Freezing one spin at a time: a lower bound for an 11-site piece of the triangular lattice in the Hubbard model

The sites, with one orbital each, lie on a triangular grid:

       1
 2   3   4
   5       6   7
 8   9  10
      11

The 15 nearest-neighbour bonds are 2–3–4, 6–7, 8–9–10–11, 1–3, 1–4, 2–5, 3–5, 4–6, 5–8, 5–9, 6–10 and 9–11. The Hamiltonian is H = −t Σ hᵢⱼ + U Σ nᵢ↑nᵢ↓, where hᵢⱼ = Σσ (c†ᵢσ cⱼσ + h.c.) hops along a bond. Here t = 1 and U = 8, so energies are in units of t.

We bound E₀, the lowest energy of this finite lattice model with 10 electrons, from below using only 11×11 matrices.

Bounds are rounded outwards (lower ones down, upper ones up), unless marked “about”. Gaps and percentages come from the printed numbers.

The one-electron levels are −3.039, −2.170, −1.795, −0.689, −0.311, 0.476, 1, 1.269, 1.481, 1.672 and 2.106, so 10 free electrons close a shell below a gap of 0.787. Minimizing the one-body part and the interaction separately gives about −16.01. From above, the best determinant found, which breaks spin symmetry with |n↑ − n↓| up to 0.97, gives −4.857 and a Lanczos vector of spin 0 over 213,444 determinants gives E₀ ≤ −6.873, a correlation energy of 2.016.

Every multiplet has a state with five electrons of each spin. Write H = H↑ + H↓, where H↑ has the up spins' one-body terms and half of the interaction. The down electrons don't move in H↑ (a Falicov–Kimball model), so its minimum is found by freezing them on five sites, raising those by 4, and filling the lowest five levels. H↓ has the same minimum. There are 462 patterns, in 242 symmetry classes, and all were bounded in interval arithmetic in <0.01 s. These are the lowest eight and the highest two. A bond is cut if just one of its ends holds a frozen electron.

frozen on | equivalent patterns | bonds cut | moving electrons there | energy ≥
{3, 4, 7, 8, 10} | 2 | 11 | 0.42 | −3.8552
{1, 3, 6, 8, 11} | 2 | 11 | 0.41 | −3.8217
{2, 4, 7, 8, 10} | 1 | 11 | 0.37 | −3.8197
{3, 4, 5, 7, 10} | 2 | 11 | 0.46 | −3.8093
{3, 4, 7, 9, 10} | 1 | 11 | 0.46 | −3.8062
{1, 5, 7, 9, 10} | 2 | 10 | 0.44 | −3.8036
{1, 2, 7, 9, 10} | 2 | 10 | 0.40 | −3.7890
{1, 3, 6, 9, 11} | 1 | 11 | 0.45 | −3.7722
{1, 2, 3, 4, 5} | 2 | 3 | 0.36 | −2.3919
{1, 3, 4, 6, 7} | 2 | 3 | 0.20 | −2.3750

With {3, 4, 7, 8, 10} frozen, the filled levels are −2.205, −1.100, −0.778, −0.221 and 0.449, and the next is 1.590. No pattern cuts more than its 11 bonds. Before rounding, the filled levels add up to the table's first energy, so E₀ ≥ 2×(−3.8552) = −7.7104. That closes 91% of the distance from −16.01 to the upper bound and leaves 42% of the correlation energy.

Nothing yet makes the frozen and the moving electrons share one density, as the two spins do at Sᶻ = 0 in any multiplet. Adding Σ wᵢ(nᵢ↑ − nᵢ↓) to H↑ and subtracting it from H↓ leaves H unchanged, and keeps the halves mirror images. A moving electron now pays wᵢ and a frozen one −wᵢ. The table gives mean densities per spin and site for the pattern above, each rounded on its own, and tuned values of w, with w₁ = 0.

equivalent sites | frozen | moving | trial state | w
1, 11 | 0 | 0.85 | 0.47 | 0
2, 8 | 1/2 | 0.44 | 0.45 | 0.16
3, 9 | 1/2 | 0.36 | 0.42 | 0.13
4, 10 | 1 | 0.09 | 0.46 | 0.05
5 | 0 | 0.60 | 0.40 | 0.22
6 | 0 | 0.89 | 0.49 | 0.23
7 | 1 | 0.04 | 0.50 | 0.1

lowest patterns now | bonds cut | filled levels' sum ≥ | Σw over the pattern | energy ≥
{2, 3, 7, 8, 9} | 9 | −3.1100 | 0.68 | −3.7900
{3, 4, 5, 7, 9} | 10 | −3.1593 | 0.63 | −3.7893
{3, 4, 5, 7, 10} | 11 | −3.2377 | 0.55 | −3.7877
{1, 3, 5, 6, 11} | 11 | −3.2055 | 0.58 | −3.7855
{2, 4, 7, 8, 10} | 11 | −3.2643 | 0.52 | −3.7843
{1, 3, 6, 8, 11} | 11 | −3.2614 | 0.52 | −3.7814

So E₀ ≥ 2×(−3.7900) = −7.5800, and the gap shrinks by 16%, to 35% of the correlation energy. For other U and electron numbers N the same steps give:

U | N | a lowest pattern at w = 0 | bonds cut | E₀ ≥ | with tuned w | E₀ ≤ (determinant)
−4 | 10 | {1, 2, 6, 8, 11} | 11 | −28.941 | −28.506 | −26.369
0.5 | 10 | {3, 4, 7, 9, 10} | 11 | −15.017 | −14.923 | −14.856
2 | 10 | {3, 4, 7, 9, 10} | 11 | −12.590 | −12.303 | −11.413
4 | 10 | {3, 4, 5, 7, 10} | 11 | −10.289 | −10.031 | −7.794
16 | 10 | {1, 2, 7, 8, 11} | 9 | −5.952 | −5.648 | −3.282
8 | 4 | {6, 7} | 2 | −10.297 | −9.345 | −8.015
8 | 6 | {1, 7, 8} | 5 | −12.311 | −11.175 | −8.288
8 | 8 | {1, 2, 8, 11} | 8 | −11.190 | −10.385 | −7.391
8 | 12 | {1, 2, 3, 5, 6, 9} | 9 | 0.083 | 0.611 | 3.529
8 | 14 | {1, 2, 3, 4, 5, 8, 9} | 3 | 13.194 | 14.125 | 16.903
8 | 16 | {1, 2, 3, 4, 5, 6, 9, 10} | 5 | 30.140 | 30.860 | 31.986